Ground-state conditions on ⟨X⟩ for the transverse-field Ising ferromagnet on a bond-depleted body-centred cubic lattice, J = (−0.3, −1, −0.2, −0.8), h = 1.2

Spins 1/2 with Pauli matrices X, Y, Z sit on an infinite body-centred cubic lattice with 1/6 of its bonds removed. Its 3D cell has three sites (A1, A2, B), and A2(1,1,0) is A2 shifted by (1,1,0) cells. Each cell's ten bonds form four symmetry classes:
class 1, J₁ = −0.3: A1–A2, A1–A2(1,1,0) (making chains)
class 2, J₂ = −1: A1–B, A2–B(0,0,1) (making three-site paths)
class 3, J₃ = −0.2: B–B(1,0,0), B–B(0,1,0) (making sheets)
class 4, J₄ = −0.8: A1–A1(1,0,0), A1–A1(0,1,0), A2–A2(1,0,0), A2–A2(0,1,0) (making sheets)
H = Σ J ZᵢZⱼ − h Σ Xᵢ counts each bond once, with h = 1.2. Bound x(B), the mean of ⟨X⟩ over the B sites, from both sides, for every periodic state that has the least energy per site, e.

Bounds and ranges are rounded outwards (lower ends down, upper ends up). Widths and percentages come from the printed numbers.

Let z₁, z₂, z₃, z₄ be the means of ⟨ZZ⟩ over each class and x(A), x(B) those of ⟨X⟩ over each letter's sites. Then e = −0.2 z₁ − (2/3)z₂ − (2/15)z₃ − (16/15)z₄ − 0.8 x(A) − 0.4 x(B). A ground state is stationary, ⟨[H, O]⟩ = 0 for any local O. It is also stable, ⟨P†[H, P]⟩ ≥ 0, as no local operator P can lower its energy (Bratteli–Kishimoto–Robinson). Both conditions are linear in the state, so they survive averaging over symmetries.

Call B site 0 and its neighbours A1, A2(0,0,−1), B(1,0,0), B(−1,0,0), B(0,1,0), B(0,−1,0) sites 1 to 6. Then
  [H, Z₀]/2i = 1.2 Y₀
  [H, Y₀]/2i = −1.2 Z₀ + X₀Z₁ + X₀Z₂ + 0.2 X₀Z₃ + 0.2 X₀Z₄ + 0.2 X₀Z₅ + 0.2 X₀Z₆
For P = aZ₀ + ibY₀, stability reads a²(1.2 x(B)) + 2ab(1.2) + b²(1.2 x(B) + 2z₂ + 0.8 z₃) ≥ 0 for all real a and b. So x(B) > 0 and, since |⟨ZZ⟩| ≤ 1, the determinant gives 1.2 x(B)² + 2.8 x(B) ≥ 1.2. That alone proves x(B) ≥ 0.369.
Stationarity of Y₀Z₁, with equivalent strings merged, is
  x(B) + 1.2 ⟨Y₀Y₁⟩ − 1.2 z₂ + ⟨X₀Z₁Z₂⟩ + 0.4 ⟨X₀Z₁Z₃⟩ + 0.4 ⟨X₀Z₁Z₄⟩ = 0.

Any state bounds e from above. These repeat a unit along the given cell vectors, perhaps with commuting or disjoint gates on top, so that interval arithmetic can evaluate them on the infinite lattice.
optimized unit | repeated by | e ≤
three unentangled spins | (1,0,0) (0,1,0) (0,0,1) | −2.2511
three spins with 10 commuting gates exp(−iθSᶻSᶻ), one a bond, in local axes | (1,0,0) (0,1,0) (0,0,1) | −2.2521
one 12-site cluster | (2,0,0) (1,0,1) (0,2,0) | −2.2519
one 12-site cluster joined by three 4-site gates | (2,0,0) (1,0,1) (0,2,0) | −2.2521

The matrix ⟨P†Q⟩ over any list of operators is positive semidefinite in every state. A ground state averaged over symmetries keeps its energy, so entries can be equated under translations and 4 point operations, and many vanish or coincide by spin symmetries and time reversal. Optimizing over the remaining entries, or moments, is a semidefinite program, whose dual certificate is verified in interval arithmetic. Lists are centred on A1 and B, with 1 included, and reach is the sum of an operator's sites' distances from the centre, in bonds. This positivity uses X, Y, Z to reach 1 (24+21); H's own bond strings to reach 1 (7+6); other Pauli strings on bonds to reach 1 (56+48). Stability uses X, Y, Z to reach 1 (24+21); bond strings to reach 1 (63+54). The equations come from those short products O of two listed operators whose commutator needs no new moment. Each row minimizes and maximizes x(B), and also e where no trial energy is assumed.
row | constraints | moments | equations | x(B) | width, of the possible 2 | e | seconds for x(B)
1 | positivity, and e at most the unentangled state's | 183 | 0 | 0.302 to 0.536 | 12% | ≥ −2.2588 | 0.1
2 | positivity, and e at most the best trial state's | 183 | 0 | 0.310 to 0.528 | 11% | ≥ −2.2588 | 0.1
3 | positivity and stationarity, with no trial state | 183 | 8 | −0.993 to 0.993 | 99% | −2.2585 to 2.2585 | 0.1
4 | row 3, and stability for P on one site | 183 | 8 | 0.410 to 0.993 | 29% | −2.2585 to −1.2066 | 0.1
5 | row 3, and stability for sums of one-site operators | 270 | 30 | 0.410 to 0.985 | 29% | −2.2577 to −1.3197 | 0.2
6 | row 5, with bond strings in those sums | 1162 | 135 | 0.413 to 0.984 | 29% | −2.2535 to −1.4010 | 3
7 | row 6 without stationarity | 1162 | 0 | 0.413 to 0.986 | 29% | −2.2537 to −1.3745 | 3
8 | row 6, and e at most the best trial state's | 1162 | 135 | 0.413 to 0.421 | 0.40% | ≥ −2.2535 | 4
9 | row 8 with longer lists | 2571 | 135 | 0.414 to 0.421 | 0.35% | ≥ −2.2533 | 28

Row 9 takes X, Y, Z to reach 2 (87+81); H's own bond strings to reach 3 (48+38) for positivity. The trial energy alone (row 2) leaves a window of 0.218, stability and stationarity alone (row 6) leave 0.571, and together (row 8) they leave 0.008. With no wavefunction at all, the conditions prove e ≤ −1.4010, which is weaker than even the unentangled state.

The rows' certificates aren't printed. Row 9 gives the best lower bound on e, and a trial state the best upper one. So −2.2533 ≤ e ≤ −2.2521. Quantum Monte Carlo on 1200 sites at temperature 1/10 gives an uncertified −2.2526 ± 0.0005.
The result is 0.414 ≤ x(B) ≤ 0.421, from row 9. The unentangled state has 0.411, which is ruled out, and the best trial state has 0.414. Row 8 also bounds other symmetry-averaged means:
mean | proved range
z₁ | 0.924 to 0.935
z₂ | 0.876 to 0.882
z₃ | 0.822 to 0.830
ZZ on A1–A2(1,0,0) (2 steps apart) | 0.923 to 0.935
ZZ on A1–B(−1,0,0) (2 steps apart) | 0.873 to 0.881

At other fields, row 6 needs no trial state to give:
h | x(B) | e | width of e's range, relative to its lower end
0.45 | 0.159 to 0.943 | −2.0929 to −0.6668 | 68%
0.7 | 0.247 to 0.967 | −2.1300 to −0.9161 | 57%
0.95 | 0.332 to 0.978 | −2.1835 to −1.1604 | 47%
1.45 | 0.491 to 0.986 | −2.3402 to −1.6396 | 30%
1.7 | 0.565 to 0.987 | −2.4439 to −1.8774 | 23%
2.2 | 0.695 to 0.986 | −2.7036 to −2.3540 | 13%